Whole electrons as constraints: AsH⁺ as its bond stretches, (5e, 5o)

The bond length is set to r = 1.54, 3.1, 3.9 and 4.9 Å. At each point H is the Coulomb Hamiltonian of 5 electrons in the 5 active orbitals of a ²B₁ CASSCF/def2-SVP solution, with 14 inner orbitals (7 a₁, 1 a₂, 3 b₁, 3 b₂) kept full. This finite model is defined by its integrals in double precision, and its lower bounds say nothing about the continuum.

The active orbitals are rotated to diagonalize their Löwdin population on one side of the bond, A (As), assigned to A if that exceeds ½, and made natural within each side. At 4.9 Å, A has orbitals 1, 2, 3 and 4 of these (C2v labels):
1 (a₁): As 4sσ
2 (b₁): As 4pπ
3 (a₁): As 4pσ
4 (b₂): As 4pπ
5 (a₁): H 1sσ

E(r) is H's lowest doublet eigenvalue, in millihartree (mEh) from −2234.177 hartree, and the stretching energy is E(4.9 Å) − E(1.54 Å). Do the density-matrix lower bounds share out fractions of an electron, and what does it buy to forbid that?

Energy bounds are rounded outwards (lower ones down, upper ones up). The gaps and percentages that follow come from the printed numbers, and are rounded up where marked ≤.

⟨H⟩ is linear in the one- and two-electron density matrices (the moments), so its minimum under conditions that every state obeys is a lower bound, here certified in interval arithmetic. The minimizing moments are called the optimum. With annihilators a, occupations n = a†a and their total N, ⟨B†B⟩ ≥ 0 for any linear combination B of monomials aa (D), a†a† (Q) or a†a (G). For aaa (T1) or a†aa (T2), the three-electron terms cancel in ⟨B†B + BB†⟩ ≥ 0. With S_z = S = 1/2, the sum rules are ⟨X(N↑ − 3)⟩ = ⟨X(N↓ − 2)⟩ = ⟨XS₊⟩ = 0 for X = 1 or a†a.

A count K, meaning a sum of occupations with integer coefficients, has integer eigenvalues, so ⟨(K − j)(K − j − 1)⟩ ≥ 0 for every whole j. This cut is linear in the moments. It says that if ⟨K⟩ has the fractional part f, then K's variance is at least f(1 − f), where G only asks for 0.

Full CI gives a numerically exact trial state Ψ, and a stretching energy of 99.43 mEh. Each lower bound below is followed by its gap to the trial energy, as a share of that. N_A counts the active electrons on A, and is listed by its mean and variance (rounded and uncertified).
r | E ≤ | N_A in Ψ | E ≥ by DQG | its N_A | E ≥ by DQG+T1+T2 | its N_A
1.54 Å | −0.268 | 3.994, 0.386 | −2.000 (1.7%) | 3.993, 0.385 | −0.269 (≤ 0.0011%) | 3.994, 0.386
3.1 Å | 94.022 | 4.021, 0.039 | 91.66 (2.4%) | 4.020, 0.037 | 94.021 (≤ 0.0011%) | 4.021, 0.039
3.9 Å | 98.606 | 4.002, 0.004 | 96.10 (2.5%) | 4.002, 0.004 | 98.605 (≤ 0.0011%) | 4.002, 0.004
4.9 Å | 99.162 | 4.000, 0.000 | 96.65 (2.5%) | 4.000, 0.000 | 99.161 (≤ 0.0011%) | 4.000, 0.000
At 4.9 Å neither optimum clearly breaks the cut for N_A, but other counts can still be too sharp.

At 4.9 Å, Ψ has the leading weights |21101⟩ 0.9847, |01121⟩ 0.0145, |11021⟩ 0.0006 (digits are occupations), and the mean occupations 1.97, 1.00, 1.00, 0.03, 1.00. The DQG optimum has 1.96, 1.00, 1.00, 0.04, 1.00. A search over coefficients 0 and ±1 now adds, at first one at a time, cuts that are violated by over 0.001 (n with no arrow counts both spins). Each line describes the optimum under the cuts above it, only the first few are shown, and a sum marked ≈ was taken before rounding. From DQG, each line's cut is the best of up to six tried.

From DQG, where E ≥ 96.65:
K = n₁↑ + n₂↓ + n₃↓ + n₄↓ + n₅↓ − n₁↓ − n₂↑ − n₃↑ − n₄↑ has the mean −0.678 and the variance 0.186, below 0.322×0.678 = 0.218 (in Ψ, −0.666 and 0.224). Imposing ⟨K(K + 1)⟩ ≥ 0 gives E ≥ 97.287, with 25% of the gap closed.
K = n₂ + n₄↓ − n₃ has the mean 0.0203 and the variance 0.0113, below 0.0203×0.9797 = 0.0199 (in Ψ, 0.0155 and 0.0167). Imposing ⟨K(K − 1)⟩ ≥ 0 gives E ≥ 97.294, with 26% of the gap closed so far.
K = n₂ + n₄↑ has the mean 1.0201 and the variance 0.0179, below 0.0201×0.9799 = 0.0197 (in Ψ, 1.0151 and 0.0149). Imposing ⟨(K − 1)(K − 2)⟩ ≥ 0 gains next to nothing.
K = n₁↓ + n₃ + n₄↑ + n₅ − n₁↑ − n₂↓ − n₄↓ has the mean 1.8371 and the variance 0.1337, below 0.8371×0.1629 = 0.1364 (in Ψ, 1.8327 and 0.1407). Imposing ⟨(K − 1)(K − 2)⟩ ≥ 0 gains next to nothing.
K = n₁↓ + n₅↓ − n₁↑ has the mean 0.6783 and the variance 0.2167, below 0.6783×0.3217 = 0.2182 (in Ψ, 0.6662 and 0.2226). Imposing ⟨K(K − 1)⟩ ≥ 0 gives E ≥ 97.362, with 28% of the gap closed so far.

At 3.1 Å, the orbitals are 1 [As 4sσ, a₁], 2 [As 4pσ, a₁], 3 [As 4pπ, b₁], 4 [As 4pπ, b₂] and 5 [H 1sσ, a₁], with the first 4 on A. Ψ has the leading weights |21101⟩ 0.946, |22100⟩ 0.030, |01121⟩ 0.014, |20102⟩ 0.0085, and the mean occupations 1.97, 1.02, 1.00, 0.03, 0.98. The DQG optimum has 1.96, 1.02, 1.00, 0.04, 0.98.

From DQG, where E ≥ 91.66:
K = n₁↑ + n₅↑ − n₁↓ has the mean 0.324 and the variance 0.204, below 0.324×0.676 = 0.219 (in Ψ, 0.336 and 0.224). Imposing ⟨K(K − 1)⟩ ≥ 0 gives E ≥ 92.087, with 18% of the gap closed.
K = n₁↑ + n₂ + n₅ − n₃ has the mean 1.981 and the variance 0.008, below 0.981×0.019 = 0.019 (in Ψ, 1.984 and 0.017). Imposing ⟨(K − 1)(K − 2)⟩ ≥ 0 gives E ≥ 92.116, with 19% of the gap closed so far.
K = n₃ + n₄↑ has the mean 1.0205 and the variance 0.0176, below 0.0205×0.9795 = 0.0201 (in Ψ, 1.0158 and 0.0156). Imposing ⟨(K − 1)(K − 2)⟩ ≥ 0 gives E ≥ 92.122, with 20% of the gap closed so far.
K = n₁↓ + n₂↓ + n₄↑ has the mean 1.2374 and the variance 0.1781, below 0.2374×0.7626 = 0.1810 (in Ψ, 1.2465 and 0.1857). Imposing ⟨(K − 1)(K − 2)⟩ ≥ 0 gives E ≥ 92.131, with 20% of the gap closed so far.

The lower bounds after up to 24 such cuts each (at most 12 a round), with the share of each gap that the cut for N_A alone closes, and that all of them close (– if the search found none violated by over 0.001 at the start, or there was no gap):
r | DQG and cuts | N_A alone | all cuts | DQG+T1+T2 and cuts | N_A alone | all cuts
1.54 Å | −2.000 (1.7%) | – | – | −0.269 (≤ 0.0011%) | – | –
3.1 Å | 92.133 (1.9%) | – | 20% | 94.021 (≤ 0.0011%) | – | –
3.9 Å | 96.784 (1.8%) | – | 27% | 98.605 (≤ 0.0011%) | – | –
4.9 Å | 97.363 (1.8%) | – | 28% | 99.161 (≤ 0.0011%) | – | –

At 4.9 Å, DQG with cuts (4.0 s, the whole search included) is still looser than DQG+T1+T2 without (0.6 s). In this orbital space the stretching energy is at least 96.65 − (−0.268) = 96.918 mEh by DQG, and at least 99.161 − (−0.268) = 99.429 by DQG+T1+T2.